Certifying the spin gap of a 12-site piece of the triangular lattice in the Hubbard model

The sites, with one orbital each, lie on a triangular grid:

   1   2   3   4
 5   6       7   8
   9  10  11  12

The 20 nearest-neighbour bonds are 1–2–3–4, 5–6, 7–8, 9–10–11–12, 1–5, 1–6, 2–6, 3–7, 4–7, 4–8, 5–9, 6–9, 6–10, 7–11, 7–12 and 8–12. The Hamiltonian is H = −t Σ hᵢⱼ + Σ εᵢnᵢ + U Σ nᵢ↑nᵢ↓, where hᵢⱼ = Σσ (c†ᵢσ cⱼσ + h.c.) hops along a bond. Here t = 1 and U = 6, so energies are in units of t. The site energy εᵢ is 3 on sites 6 and 7, and 0 elsewhere.

For 13 electrons in this finite lattice model, E(S) is the lowest energy with total spin S. Which spin lies lowest, and by how much?

Bounds are rounded outwards (lower ones down, upper ones up). Gaps and ratios come from the rounded numbers.

The one-electron levels are −2.8541, −2.4266, −1.6180, −0.6180 (twice), 0.4787, 0.6180, 1.6180 (twice), 1.9265, 3.8541 and 4.0213, so 13 free electrons leave an open shell, with one in the orbital at 0.6180. Site by site, the frontier orbital is (0.43, −0.26, −0.26, 0.43, 0, 0, 0, 0, −0.43, 0.26, 0.26, −0.43) at 0.6180. The table has the first four of the six possible spins.

S | multiplets | free electrons | E(S) ≤ (Lanczos vector)
1/2 | 339,768 | −14.69 | 3.433
3/2 | 283,140 | −13.55 | 3.741
5/2 | 94,380 | −11.32 | 4.453
7/2 | 13,728 | −8.77 | 5.003

The trial states suggest Δ = E(3/2) − E(1/2) ≈ 0.308, but a positive lower bound on Δ needs a lower bound on E(3/2) above 3.433. We minimize ⟨H⟩ over moments for which ⟨A†B⟩ is a positive semidefinite matrix, and verify the dual solution in interval arithmetic. The sector enters as ⟨A†Z⟩ = 0 for Z = Σnᵢ − 13 and the total Sᶻ − S and S⁺, which annihilate a multiplet's top state. Moments are averaged over the four permutations of the sites that preserve H. Rung 0 draws A and B from 1, cᵢσ, nᵢ, nᵢ↑nᵢ↓, cᵢ↑cᵢ↓ and the spins Sᵢ, and each later rung adds a family, all together with adjoints, spin-rotated images and i ↔ j.

rung | added | moments | seconds | E(1/2) ≥ | E(3/2) ≥ | Δ ≥ | Δ ≤
0 | – | 274 and 274 | 0.2 | −5.367 | −4.402 | −7.835 | 9.108
1 | nᵢ↓cᵢ↑ on the 12 sites | 390 and 390 | 0.3 | 1.040 | 1.447 | −1.986 | 2.701
2 | Sᶻᵢcⱼ↑ + S⁻ᵢcⱼ↓ on the 20 bonds | 1198 and 1198 | 3.5 | 2.338 | 2.731 | −0.702 | 1.403
3 | Sᶻᵢcₖ↑ + S⁻ᵢcₖ↓ on the 20 pairs i, k two bonds apart | 2715 and 2715 | 22 | 2.542 | 2.890 | −0.543 | 1.199
4 | Sᵢ×Sⱼ on the 20 bonds | 2853 and 2853 | 29 | 2.542 | 2.891 | −0.542 | 1.199
5 | c†ᵢσ cⱼσ′ and cᵢσ cⱼσ′ on the 20 bonds | 4190 and 4190 | 61 | 2.559 | 2.920 | −0.513 | 1.182

No rung proves Δ > 0: the last leaves 0.821 between the bounds on E(3/2), which is 2.7 times the expected gap. The differences of each rung's two lower bounds, 0.407, 0.393, 0.348, 0.349 and 0.361 from rung 1 on, are only estimates. At rung 2, a rotation-invariant mixture with only ⟨S²⟩ ≥ 15/4 has 598 moments and gives E(3/2) ≥ 2.276, a loss of 0.455. Keeping Sᶻ = 3/2 but dropping the condition on S⁺ gives 2.730, a loss of 0.001.

Some uncertified moments at rung 5, beside the symmetry-averaged trial states', are:

moment | S = 1/2, optimum | S = 1/2, trial | S = 3/2, optimum | S = 3/2, trial
⟨Sᶻ₁⟩ | 0.061 | 0.133 | 0.165 | 0.184
⟨Sᶻ₂⟩ | 0.032 | 0.034 | 0.097 | 0.049
⟨Sᶻ₅⟩ | 0.061 | −0.059 | 0.218 | 0.325
⟨Sᶻ₆⟩ | 0.003 | −0.025 | 0.007 | −0.042
⟨h₁₂⟩ | 0.627 | 0.620 | 0.594 | 0.581
⟨h₁₅⟩ | 0.706 | 0.772 | 0.571 | 0.429
⟨h₁₆⟩ | 0.690 | 0.675 | 0.685 | 0.755
⟨h₂₃⟩ | 0.861 | 0.798 | 0.829 | 0.953
⟨h₂₆⟩ | 0.746 | 0.803 | 0.721 | 0.651
⟨h₅₆⟩ | 0.451 | 0.260 | 0.528 | 0.591
electrons per orbital at −0.6180 | 1.736 | 1.724 | 1.643 | 1.673
electrons per orbital at 0.4787 | 1.210 | 1.471 | 1.090 | 1.036
electrons per orbital at 0.6180 | 1.143 | 1.013 | 1.069 | 1.067
electrons per orbital at 1.6180 | 0.380 | 0.354 | 0.543 | 0.621
electrons per orbital at 1.9265 | 0.371 | 0.362 | 0.437 | 0.418

For other values of U the first rungs give these lower bounds on Δ.

U | E(1/2) ≤ | E(3/2) ≤ | difference | rung 1 | rung 2
−8 | −54.044 | −48.517 | 5.527 | 3.568 | 4.010
−2 | −23.058 | −21.412 | 1.646 | 1.040 | 1.178
1 | −10.953 | −10.003 | 0.950 | 0.696 | 0.828
2 | −7.490 | −6.705 | 0.785 | 0.103 | 0.480
4 | −1.408 | −0.906 | 0.502 | −1.058 | −0.157
8 | 7.079 | 7.336 | 0.257 | −2.448 | −1.009
16 | 17.348 | 17.503 | 0.155 | −2.961 | −1.186